How small can Cr¹⁸⁺ be?

Cr¹⁸⁺ (carbon-like chromium) has 6 electrons and a fixed nucleus, with H = Σᵢ(−½∇ᵢ² − 24/rᵢ) + W (continuum, nonrelativistic, atomic units), where W sums 1/rᵢⱼ over 15 pairs. What do bounds on energies prove about ⟨Σrᵢ⟩, ⟨Σrᵢ²⟩ and ⟨Σ1/rᵢ²⟩ in an exact ground state, of energy E?

Bounds are rounded outwards (lower ones down, upper ones up), as are the two percentages that pin ⟨Σ1/rᵢ²⟩. The gap and percentages come from the printed numbers.

The Hartree–Fock determinant 1s² 2s² 2p² ³P gives E ≤ −788.8. So for an observable A and any number t, a lower bound L on H + tA gives, in the ground state, t⟨A⟩ ≥ L − E ≥ L + 788.8. Smearing the 6 electrons to Gaussians of width s lowers their repulsion, and their difference from a screening charge (charges q shaped like exp(−r²/a²)) has a positive Coulomb energy. Dropping that square gives Onsager's inequality W ≥ Σᵢu(rᵢ) − D, with u(r) = maxₛ[Σq erf(r/√(a² + s²))/r − 1/(√(2π)s)] and D = ΣΣqq′/√(π(a² + a′²)). That leaves independent electrons, whose lowest levels we add up. At t = 0, (q, a) = (1.52, 0.064), (2, 0.16), (2.47, 0.31) gives D ≤ 81.50 (the unrounded sum of self-energies near 14.4, 9.97, 7.85 and cross terms near 19.9, 13.4, 16.0). At a few radii, with one term for each Gaussian and the smeared electron's self-energy last, adding the terms as rounded:

r | best s | u(r) | screened charge 24 − ru
0.05 | 0.054 | 18.3 + 13.0 + 8.8 − 7.4 = 32.7 | 22.4
0.1 | 0.073 | 13.0 + 11.6 + 8.5 − 5.5 = 27.6 | 21.2
0.2 | 0.12 | 7.3 + 8.4 + 7.5 − 3.3 = 19.9 | 20.0
0.5 | 0.28 | 3.00 + 3.89 + 4.49 − 1.42 = 9.96 | 19.0

Lower bounds on the filled levels of −½∇² − 24/r + u are 1s² −256.74, 2s² −54.05, 2p² −52.00, so E ≥ −725.58 − 81.50 ≥ −807.1. That gap, 18.3 or 2.3% of the upper bound's size, gets divided by t, so t can't be small, while a large t distorts the atom.

The virial theorem puts the kinetic energy at T ≤ 807.1. Hardy's inequality gives ⟨Σ1/rᵢ²⟩ ≤ 8T ≤ 6457. Filling oscillator shells, 2 × 1.5 + 4 × 2.5 = 13, gives ⟨Σrᵢ²⟩ ≥ 13²/2T ≥ 0.104. Filling hydrogenic ones gives ⟨Σ1/rᵢ⟩ ≤ 2√((2/2 + 4/8)T) ≤ 69.6, so ⟨Σrᵢ⟩ ≥ 6²/69.6 ≥ 0.51. Adding tA to the one-electron potential, and refitting the screening, gives, around the best t:

A | t | L | ⟨A⟩
Σ1/rᵢ² | −0.015 | −849.1 | ≤ 4020
Σ1/rᵢ² | −0.03 | −898.3 | ≤ 3650
Σ1/rᵢ² | −0.07 | −1089.8 | ≤ 4300
Σ1/rᵢ² | 0.02 | −759.7 | ≥ 1455
Σ1/rᵢ² | 0.05 | −704.2 | ≥ 1692
Σ1/rᵢ² | 0.1 | −635.1 | ≥ 1537
Σrᵢ | 100 | −705.7 | ≥ 0.83
Σrᵢ | 200 | −618.1 | ≥ 0.85
Σrᵢ | 500 | −383.9 | ≥ 0.80
Σrᵢ² | 200 | −758.4 | ≥ 0.152
Σrᵢ² | 500 | −706.3 | ≥ 0.165
Σrᵢ² | 1000 | −635.1 | ≥ 0.153

With the term 500r², (q, a) = (1.34, 0.06), (2.45, 0.13), (2.19, 0.22) gives D ≤ 103.15 and, per electron, the lower bounds 1s² −248.34, 2p⁴ −26.61, so H + tA ≥ −603.12 − 103.15 ≥ −706.3. Hence ⟨Σrᵢ²⟩ ≥ (−706.3 + 788.8)/500 ≥ 0.165. Compared with t = 0, this filling has 2 more in 2p, with 2 fewer in 2s.

With the term 200r, (q, a) = (1.37, 0.06), (2.54, 0.13), (2.08, 0.23) gives D ≤ 103.30 and, per electron, the lower bounds 1s² −238.36, 2p⁴ −9.52, so H + tA ≥ −514.80 − 103.30 ≥ −618.1. Hence ⟨Σrᵢ⟩ ≥ (−618.1 + 788.8)/200 ≥ 0.85.

The term −0.03/r² lowers the effective l of s states to √(¼ − 0.06) − ½ = −0.064. Then (q, a) = (1.42, 0.057), (1.59, 0.13), (2.97, 0.28) gives D ≤ 86.31 and, per electron, the lower bounds 1s² −295.23, 2s² −57.88, 2p² −52.85, so H + tA ≥ −811.92 − 86.31 ≥ −898.3. Hence ⟨Σ1/rᵢ²⟩ ≤ (−898.3 + 788.8)/(−0.03) ≤ 3650.

For comparison, per electron in the determinant's (not canonical) orbitals:

subshell | ⟨1/r²⟩ | ⟨r⟩ | ⟨r²⟩
1s | 1120 | 0.0638 | 0.00546
2s | 118 | 0.274 | 0.0880
2p | 38.8 | 0.235 | 0.0668
sum over all 6 | 2554 | 1.15 | 0.321

So ⟨Σ1/rᵢ²⟩, of which 1s supplies 88%, is pinned between 66% and 143% of the determinant's value. The bound on ⟨Σrᵢ⟩ reaches 74% (from T alone, 44%), and that on ⟨Σrᵢ²⟩, of which 2s supplies 55%, reaches 51% (from T alone, 32%). Neither gets an upper bound, since for t < 0 the energy is unbounded below.